Diamagnetism and the Landau bound combined

(a) A particle in the plane has H = Π² + V, where Π = p − A and ħ = 2m = 1. The field curl A is B = r²/2 + 1, and V = r/2. Enclose its lowest energy E₀ over all angular momenta.
(b) As in (a), with B = 4r² + 1.

Bounds are rounded outwards (lower ones down, upper ones up). Gaps and percentages come from the rounded numbers as printed.

(a) As [Π₁, Π₂] = iB, Π² − B is a square. By the diamagnetic inequality also Π² ≥ div W − W² for any radial field W, with div W = W′ + W/r. Mixing them in shares θ and 1 − θ gives H ≥ U = V + θB + (1 − θ)(div W − W²).

θ = 1 has U = r²/2 + r/2 + 1, and so E₀ ≥ 1.

θ = 0 with W = 1/2 has
  U = r/2 + (1/(2r) − 1/4) = r/2 − 1/4 + 1/(2r)
  r(U − 3/4) = r²/2 − r + 1/2 = (1/2)(r − 1)² ≥ 0
so E₀ ≥ 3/4 = 0.75.

θ = 2/3 with W = r + 1/3 has
  U = r/2 + (2/3)(r²/2 + 1) + (1/3)(−r² − 2r/3 + 17/9 + 1/(3r)) = 5r/18 + 35/27 + 1/(9r)
  r(U − 44/27) = 5r²/18 − r/3 + 1/9 = (5/18)(r − 3/5)² + 1/90 ≥ 0
so E₀ ≥ 44/27 > 1.629.

Upper bound. Take A azimuthal, of size r³/8 + r/2. Radial states see the potential r⁶/64 + r⁴/8 + r²/4 + r/2. The state ψ = e^(−a²r²/2) has ⟨rⁿ⁺²⟩/⟨rⁿ⟩ = (n + 2)/(2a²) and ⟨r⟩ = √π/(2a), and kinetic energy a². So ⟨H⟩ = a² + 3/(32a⁶) + 1/(4a⁴) + 1/(4a²) + √π/(4a), which has a minimum near a = 1.04, and a = 1 gives E₀ ≤ 1 + 3/32 + 1/4 + 1/4 + √π/4 = 51/32 + √π/4 < 2.037.

So 1.629 ≤ E₀ ≤ 2.037, a gap of 26% of ⟨Π²⟩ (1.58). Numerically (uncertified) E₀ ≈ 2.0149. On the same scale the lower bounds 1.000, 0.750 and 1.629 miss it by 64%, 80% and 24%, and the upper by 1.4%.

(b) θ = 1 has U = 4r² + r/2 + 1, and so E₀ ≥ 1.

θ = 0 with W = 1/2 has
  U = r/2 + (1/(2r) − 1/4) = r/2 − 1/4 + 1/(2r)
  r(U − 3/4) = r²/2 − r + 1/2 = (1/2)(r − 1)² ≥ 0
so E₀ ≥ 3/4 = 0.75.

θ = 2/3 with W = 11r/4 + 1/4 has
  U = r/2 + (2/3)(4r² + 1) + (1/3)(−121r²/16 − 11r/8 + 87/16 + 1/(4r)) = 7r²/48 + r/24 + 119/48 + 1/(12r)
  r(U − 8/3) = 7r³/48 + r²/24 − 3r/16 + 1/12 = (7/48)r(r − 1/2)² + (3/16)(r − 2/3)² + 5r/192 ≥ 0
so E₀ ≥ 8/3 > 2.66.

Upper bound. Take A azimuthal, of size r³ + r/2. Radial states see the potential r⁶ + r⁴ + r²/4 + r/2. The state ψ = e^(−a²r²/2) has ⟨rⁿ⁺²⟩/⟨rⁿ⟩ = (n + 2)/(2a²) and ⟨r⟩ = √π/(2a), and kinetic energy a². So ⟨H⟩ = a² + 6/a⁶ + 2/a⁴ + 1/(4a²) + √π/(4a), which has a minimum near a = 1.53, and a = 3/2 gives E₀ ≤ 9/4 + 128/243 + 32/81 + 1/9 + √π/6 = 3191/972 + √π/6 < 3.58.

So 2.66 ≤ E₀ ≤ 3.58, a gap of 29% of ⟨Π²⟩ (3.18). Numerically (uncertified) E₀ ≈ 3.479. On the same scale the lower bounds 1.00, 0.75 and 2.66 miss it by 78%, 86% and 26%, and the upper by 3.2%.